Moment hierarchy for a compass-type model on the fluorite net, K = (−1, −1)

Spins 1/2 with Pauli matrices σ = (X, Y, Z) sit on the infinite fluorite net (eight- and four-coordinated sites). Its 3D cell has three sites (A, B1, B2), and B1(1,0,0) is B1 shifted by (1,0,0) cells. Each cell's eight bonds form two symmetry classes:
class 1, K₁ = −1: x-bonds A–B1, A–B1(1,0,0), A–B1(0,1,0); y-bonds A–B2, A–B2(−1,0,0), A–B2(0,−1,0) (making sheets)
class 2, K₂ = −1: x-bond A–B2(0,0,1); y-bond A–B1(0,0,−1) (making three-site paths)
H = Σ K σᵞᵢσᵞⱼ counts each bond once. Here γ is the bond's own axis. Bound the ground-state energy per site, e.

Bounds and proved ranges are rounded outwards (lower ends down, upper ends up). Gaps and percentages come from the printed numbers.

Let k₁, k₂ be the means of ⟨σᵞσᵞ⟩ over each class. Then e = −2k₁ − (2/3)k₂. A symmetry that permutes the bonds' axes permutes X, Y and Z with them, by a rotation that includes time reversal if the permutation is odd. Squares give a first bound. Products are symmetrized, so that anticommuting strings cancel, and a string outside H is bounded by ±1.
Call A site 0 and B1, B1(1,0,0), B1(0,1,0), B2, B2(−1,0,0), B2(0,−1,0), B2(0,0,1), B1(0,0,−1) sites 1 to 8, with T₁ = X₀X₁+X₀X₂+X₀X₃+Y₀Y₄+Y₀Y₅+Y₀Y₆ and T₂ = X₀X₇+Y₀Y₈. For V = −5.2 + T₁ + 0.7 T₂,
  0 ≤ V² = 27.04 − 10.4 T₁ − 7.28 T₂ + T₁² + 1.4 T₁T₂ + 0.49 T₂².
On average T₁ = 6k₁, T₂ = 2k₂, T₁² ≤ 18, T₁T₂ ≤ 6 and T₂² = 2, so −62.4 k₁ − 14.56 k₂ ≥ −54.42.
Call B1 site 0 and A, A(−1,0,0), A(0,−1,0), A(0,0,1) sites 1 to 4, with T₁ = X₀X₁+X₀X₂+X₀X₃ and T₂ = Y₀Y₄. For V = −1.4 + 0.3 T₁ + T₂,
  0 ≤ V² = 1.96 − 0.84 T₁ − 2.8 T₂ + 0.09 T₁² + 0.6 T₁T₂ + T₂².
On average T₁ = 3k₁, T₂ = k₂, T₁² ≤ 9, T₁T₂ = 0 and T₂² = 1, so −2.52 k₁ − 2.8 k₂ ≥ −3.77.
Multiplying by 0.0284 and 0.09042 and adding gives e ≥ −1.88642 + R, with the remainder R = 0.00002 k₁ + 0.00002 k₂ (rounded away from zero). Since k₁ ≥ −1 and k₂ ≥ −1, R ≥ −0.00004. So e ≥ −1.8865.

Any state bounds e from above. These repeat a unit along the given cell vectors, perhaps with commuting or disjoint gates on top, so that interval arithmetic can evaluate them on the infinite lattice.
optimized unit | repeated by | e ≤
three unentangled spins | (1,0,0) (0,1,0) (0,0,1) | −1.4907
three spins with 8 commuting gates exp(−iθSᶻSᶻ), one a bond, in local axes | (1,0,0) (0,1,0) (0,0,1) | −1.5246
one 16-site and two 1-site clusters | (2,−1,0) (1,0,2) (1,−2,0) | −1.5092
one 15-site cluster joined by three 4-site and one 3-site gate | (1,0,2) (1,−1,−1) (0,2,1) | −1.5215

The matrix ⟨P†Q⟩ over any list of operators is positive semidefinite in every state. A ground state averaged over symmetries keeps its energy, so entries can be equated under translations and 12 point operations, and many vanish or coincide by spin symmetries and time reversal. Optimizing over the remaining entries, or moments, is a semidefinite program, whose dual certificate is verified in interval arithmetic. Lists are centred on A and B1, with 1 included, and reach is the sum of an operator's sites' distances from the centre, in bonds. For example, with A, B1, B2, B2(0,0,1) as sites 0 to 3, the matrix's real part includes
P \ Q | X₀ | X₁ | X₃ | iZ₀Y₂
X₀ | 1 | k₁ | k₂ | k₁
X₁ | k₁ | 1 | ⟨X₁X₃⟩ | 0
X₃ | k₂ | ⟨X₁X₃⟩ | 1 | 0
iZ₀Y₂ | k₁ | 0 | 0 | 1

rung | operators added (how many at each centre) | moments | e ≥ | relative gap to −1.5246 | uncertified k₁, k₂ | seconds
1 | X, Y, Z to reach 1 (27+15); H's own bond strings to reach 1 (8+4) | 9 | −1.8857 | 24% | 0.71, 0.71 | <0.1
2 | X, Y, Z to reach 3 (207+153); H's own bond strings to reach 3 (32+32) | 109 | −1.8857 | 24% | 0.71, 0.71 | 0.1
3 | other Pauli strings on bonds to reach 3 (256+256) | 267 | −1.6200 | 6.3% | 0.65, 0.47 | 0.3
4 | products of spins two steps apart to reach 2 (360+252) | 905 | −1.5750 | 3.3% | 0.64, 0.43 | 1
5 | three-spin products to reach 2 (756+162) | 1101 | −1.5613 | 2.4% | 0.64, 0.42 | 2
6 | X, Y, Z to reach 4 (333+399); other Pauli strings on bonds to reach 5 (832+736); three-spin products to reach 4 (1728+1080) | 4213 | −1.5531 | 1.9% | 0.64, 0.40 | 29
Three-spin products live on connected triples.

Starting from rung 5's −1.5613, each group of operators is either dropped or extended by one shell, and the extensions' gains were used to choose rung 6:
operators | e ≥ if dropped | next reach (how many) | moments | e ≥ if extended
X, Y, Z | −1.5674 | 4 (333+399) | 1649 | −1.5597
H's own bond strings | −1.5614 | 5 (104+92) | 1643 | −1.5600
other Pauli strings on bonds | −1.5678 | 5 (832+736) | 1877 | −1.5588
products of spins two steps apart | −1.5761 | not run | – | –
three-spin products | −1.5750 | 3 (1404+918) | 1447 | −1.5581
Dropping products of spins two steps apart costs most, 0.0148 or 40% of that rung's gap. Of the extensions that were run, that of three-spin products gains most, 0.0032 or 8.7% of that rung's gap. Adding other Pauli strings on bonds gained 0.2657 at first, but only 0.0065 of that is lost by dropping them now.

Rung 6 raises the −1.8865 worked out above to −1.5531, with a separate certificate that isn't printed. So −1.5531 ≤ e ≤ −1.5246, which is 0.0339 to 0.0624 below the unentangled state's −1.4907. Diagonalizing 12 sites with periods (1,1,1) (1,−1,1) (1,−1,−1) gives an uncertified −1.5470. Minimizing and maximizing a mean under rung 5 and e ≤ −1.5246 bounds it too.
symmetry-averaged mean | rung 6, uncertified | best trial state | proved range
k₁ | 0.644 | 0.658 | 0.572 to 0.690
k₂ | 0.397 | 0.312 | 0.218 to 0.569

At other values of K₂, rung 5 and a state with commuting gates, its repeating unit and angles chosen afresh for each row, give these bounds, beside the rung's uncertified means:
K₂ | e ≥ | e ≤ | relative gap | k₁ | k₂
−1.75 | −1.8094 | −1.7264 | 4.8% | 0.58 | 0.55
−1.5 | −1.7197 | −1.6470 | 4.4% | 0.60 | 0.52
−1.25 | −1.6362 | −1.5815 | 3.5% | 0.62 | 0.48
−0.75 | −1.4986 | −1.4780 | 1.4% | 0.67 | 0.33
−0.5 | −1.4519 | −1.4431 | 0.61% | 0.69 | 0.23
0 | −1.4143 | −1.4142 | 0.0071% | 0.71 | 0.00